Stability against breakup of a biexciton with hole masses 5 and 1 and electron mass 5

Four point charges move in continuous three-dimensional space, with H = Σ pᵢ²/2mᵢ + Σᵢ<ⱼ qᵢqⱼ/rᵢⱼ and ħ = 1. Particles 1 to 4 have charges +1, −1, −1, +1 and masses 5, 5, 5, 1. E is the bottom of the spectrum, at zero total momentum, with identical particles symmetric in space. Labels such as 12 name groups of particles. Is there a bound state, and by how much?

All bounds are rounded outwards (lower ones down, upper ones up), with T and the required −V rounded up. Percentages come from the printed numbers and, except the first trial function's, are rounded down.

By the HVZ theorem the continuum starts at the lowest breakup into two fragments. A trial energy proves binding only against lower bounds on those. A fragment with no attraction counts as 0, and a pair with attraction −g/r and ν = 1/mᵢ + 1/mⱼ has −g²/(2ν). Triples are bounded below by a verified local energy (Barta) or by their pairs. Upper bounds come from Gaussians or from their own breakups. Rounded outwards:
12, 13: g = 1, ν = 0.4, energy −1.25
24, 34: g = 1, ν = 1.2, energy [−0.41667, −0.41666]
123: [−1.32187, −1.31002], at least 4.8% below its pair 12
124, 134: [−1.25171, −1.25000], not shown to be below its pair 12
234: [−0.45247, −0.45077], at least 8.1% below its pair 24

The breakups, up to symmetry, are:
fragments | their charges | energy
12 + 34 | 0, 0 | [−1.66667, −1.66666]
123 + 4 | −1, +1 | [−1.32187, −1.31002]
124 + 3 | +1, −1 | [−1.25171, −1.25000]
234 + 1 | −1, +1 | [−0.45247, −0.45077]
14 + 23 | +2, −2 | 0
The lowest is 12 + 34.

A first trial function is exp(−Σ aᵢⱼrᵢⱼ²), with a₁₂ = a₁₃ = 0.76, a₂₄ = a₃₄ = 0.087 and the rest zero. Its kinetic energy is (3/2)Σaν ≈ (3/2)(2 × 0.76 × 0.4 + 2 × 0.087 × 1.2) ≈ 1.225. Each ⟨1/r⟩ is √(8/(πΩ)), where Ω is the pair's resistance in a network of conductances aᵢⱼ: Ω₁₂ = Ω₁₃ = 1.248, Ω₁₄ = 6.405, Ω₂₃ = 2.361, Ω₂₄ = Ω₃₄ = 6.337. The potential energy is −2 × 1.428 + 0.6305 + 1.039 − 2 × 0.6339 ≈ −2.454. The total, about −1.229, is 26% short of −1.66667.

Sums of such Gaussians, symmetrized and with every aᵢⱼ locally optimized as a random search adds terms, under a growing cap on their widths, give in ball arithmetic the upper bounds U. Margins are relative, and rounded down.
Gaussians | U | margin below −1.66667 | seconds
1 | −1.442 | −13.5% | 0.02
3 | −1.636 | −1.85% | 0.07
8 | −1.700 | 1.99% | 0.2
20 | −1.72606 | 3.56% | 0.9
60 | −1.73105 | 3.86% | 2.5
200 | −1.73145 | 3.88% | 12

U first passes −1.66667 with eight Gaussians. The system is bound, by at least 0.0647. A separate splitting of H into triples gives E ≥ −1.9464, so the binding energy is at most 0.280.

In the last trial state (⟨1/r⟩ is rounded so as to raise the energy, and ⟨r⟩ is uncertified):
pairs | qᵢqⱼ | ⟨1/r⟩ | ⟨r⟩ | ⟨r⟩ of the pair alone
12, 13 | −1 | 1.7280 | 1.05 | 0.600
14 | +1 | 0.60578 | 2.22 | –
23 | +1 | 0.83084 | 1.59 | –
24, 34 | −1 | 0.72168 | 2.02 | 1.80
Its potential energy is thus V ≤ −3.4627, and its kinetic energy is found to be T ≤ 3.2130/m₁ + 1.8441/m₂ + 1.8441/m₃ + 0.35126/m₄. For other masses the same state, best dilated, gives E ≤ −V²/(4T). That proves binding if it's below each breakup whose fragments don't have opposite charges, since a 1/r tail binds any that do. For example:
change | T | E ≤ | those breakups ≥ | verdict
m₁ × 0.8 | 1.8922 | −1.5841 | −1.5278 (12 + 34) | bound
m₁ × 1.25 | 1.6030 | −1.8699 | −1.8056 (12 + 34) | bound
m₂ × 0.8 | 1.8238 | −1.6435 | −1.6500 (13 + 24) | undecided
m₂ × 1.25 | 1.6578 | −1.8081 | −1.8056 (12 + 34) | bound
m₄ × 0.8 | 1.8194 | −1.6475 | −1.5949 (12 + 34) | bound
m₄ × 1.25 | 1.6613 | −1.8043 | −1.7500 (12 + 34) | bound
m₂ and m₃ × 0.8 | 1.9160 | −1.5644 | −1.5112 (12 + 34) | bound
m₂ and m₃ × 1.25 | 1.5840 | −1.8924 | −1.8200 (12 + 34) | bound
At the original masses it's enough that −V ≥ 3.3976 > √(4 × 1.7315 × 1.66667). The repulsions add up to at most 1.437 and can only raise thresholds, so they could all be 4.5% stronger.

Suppose that only one level of the trial state's symmetry lay below ρ = −1.66667, which isn't proved. With the state's variance of 0.0649 and ρ − U ≥ 0.0647, Temple's inequality would give E ≥ −1.731450 − 0.0649/0.0647 ≥ −2.74, no better than −1.9464. A further calculation, which weights the residual by the inverse kinetic energy (Lehmann and Goerisch), would give −1.732248. Without the hypothesis, this shows only that some level lies between that value and ρ.